Onsager's lower bound for Fe²²⁺

Fe²²⁺ (beryllium-like iron) has 4 electrons and a fixed nucleus, with H = Σᵢ(−½∇ᵢ² − 26/rᵢ) + W (continuum, nonrelativistic, atomic units), where W sums 1/rᵢⱼ over 6 pairs. Bound its lowest energy E by replacing W with a one-electron potential.

Bounds are rounded outwards (lower ones down, upper ones up). Gaps and percentages come from the printed numbers.

The Hartree–Fock determinant 1s² 2s² ¹S gives E ≤ −804.9. Its repulsion, 39.2, is a spherical Hartree energy of 59.9 less X = 20.7 for exchange and self-interaction. Dropping W leaves hydrogenic shells with 2 and 2 electrons, so E ≥ −26²(2/2 + 2/8) = −845.0.

Smear each electron into a unit cloud ∝ exp(−|x − xᵢ|²/s²). By Newton's theorem two clouds repel by at most 1/rᵢⱼ, and the 4 clouds minus any screening charge σ have positive Coulomb energy, a square that we drop. If σ is a sum of Gaussians with charges q and radii a,

W ≥ Σᵢu(rᵢ) − D,  u(r) = Σq erf(r/√(a² + s²))/r − 1/(√(2π)s),  D = ΣΣqq′/√(π(a² + a′²)).

The electrons are now independent, so E is at least the sum of the 4 lowest levels of −½∇² − 26/r + u, less D. One Gaussian, with q = 3.77, a = 0.15 and s = 0.099, makes u = 3.77 erf(r/√0.032301)/r − 1/(0.099√(2π)) and D = 3.77²/(0.15√(2π)) ≤ 37.81. Sturm counts bound the levels from below, per electron: 1s² −319.36, 2s² −73.20, so E ≥ −785.12 − 37.81 ≥ −823.0.

Mean radii run from 0.059 to 0.25, so let each electron take, at each r, the allowed s that makes u largest. Each row refits the parameters (the first four rows start from the later ones), and its gap is measured from −804.9.

Gaussians in σ | total charge | allowed widths | E ≥ | gap | gap/X | seconds
1 | 3.77 | 0.099 | −823.0 | 18.1 | 0.874 | 0.7
2 | 3.96 | 0.096 | −822.7 | 17.8 | 0.860 | 0.5
2 | 4.01 | 0.06, 0.15 | −820.1 | 15.2 | 0.734 | 0.4
2 | 3.97 | 0.057, 0.1, 0.18 | −819.7 | 14.8 | 0.715 | 0.5
1 | 3.42 | all | −820.3 | 15.4 | 0.744 | 0.5
2 | 3.96 | all | −819.1 | 14.2 | 0.686 | 0.6

Of the first row's gap, more Gaussians alone remove 1.7%, free widths alone 15%, and both 22%.

With the single width 0.096, (q, a) = (1.84, 0.11), (2.12, 0.22) gives D ≤ 38.33 and, per electron, the lower bounds 1s² −319.08, 2s² −73.10, so E ≥ −784.36 − 38.33 ≥ −822.7.

The last row's (q, a) = (1.85, 0.067), (2.11, 0.24) gives D ≤ 45.46 (the unrounded sum of self-energies near 20.4, 7.40 and a cross term near 17.7). At a few radii, with one term for each Gaussian and the smeared electron's self-energy last, adding the terms as rounded:

r | best s | u(r) | screened charge 26 − ru
0.05 | 0.054 | 21.8 + 9.5 − 7.4 = 23.9 | 24.8
0.1 | 0.077 | 15.4 + 9.0 − 5.2 = 19.2 | 24.1
0.2 | 0.13 | 8.8 + 7.4 − 3.1 = 13.1 | 23.4
0.5 | 0.31 | 3.60 + 3.92 − 1.29 = 6.23 | 22.9

Its lowest levels, beside those of the bare nucleus:

subshell | electrons | −26²/2n² | level ≥ | running sum
1s | 2 | −338 | −314.90 | −629.80
2s | 2 | −84.5 | −71.92 | −773.64

So E ≥ −773.64 − 45.46 ≥ −819.1, and the gap of 14.2 is 1.8% of the upper bound's size and 36% of the repulsion. Deleting each Gaussian in turn, without refitting, costs 13 and 7.2.

Evaluating each step in the determinant splits the gap (uncertified):

source | first row | last row
smearing | 11.95 | 8.20
square: clouds about their mean | 5.64 | 5.81
square: that mean minus σ | 0.23 | 0.02
the rest: orbital relaxation, mesh and rounding | 0.28 | 0.17

The hole energy, u minus the potential of σ, stands in for exchange. Per electron:

orbital | ⟨r⟩ | s there | exchange | hole energy | ratio
1s | 0.059 | 0.058 | −8.26 | −11.3 | 1.4
2s | 0.25 | 0.16 | −2.10 | −4.18 | 2.0

Summed over the determinant's electrons, hole energies overshoot exchange by 6.1 and 4.2 in shells n = 1 and 2. The gap is 20% of the 2s orbital's binding energy, 70.7.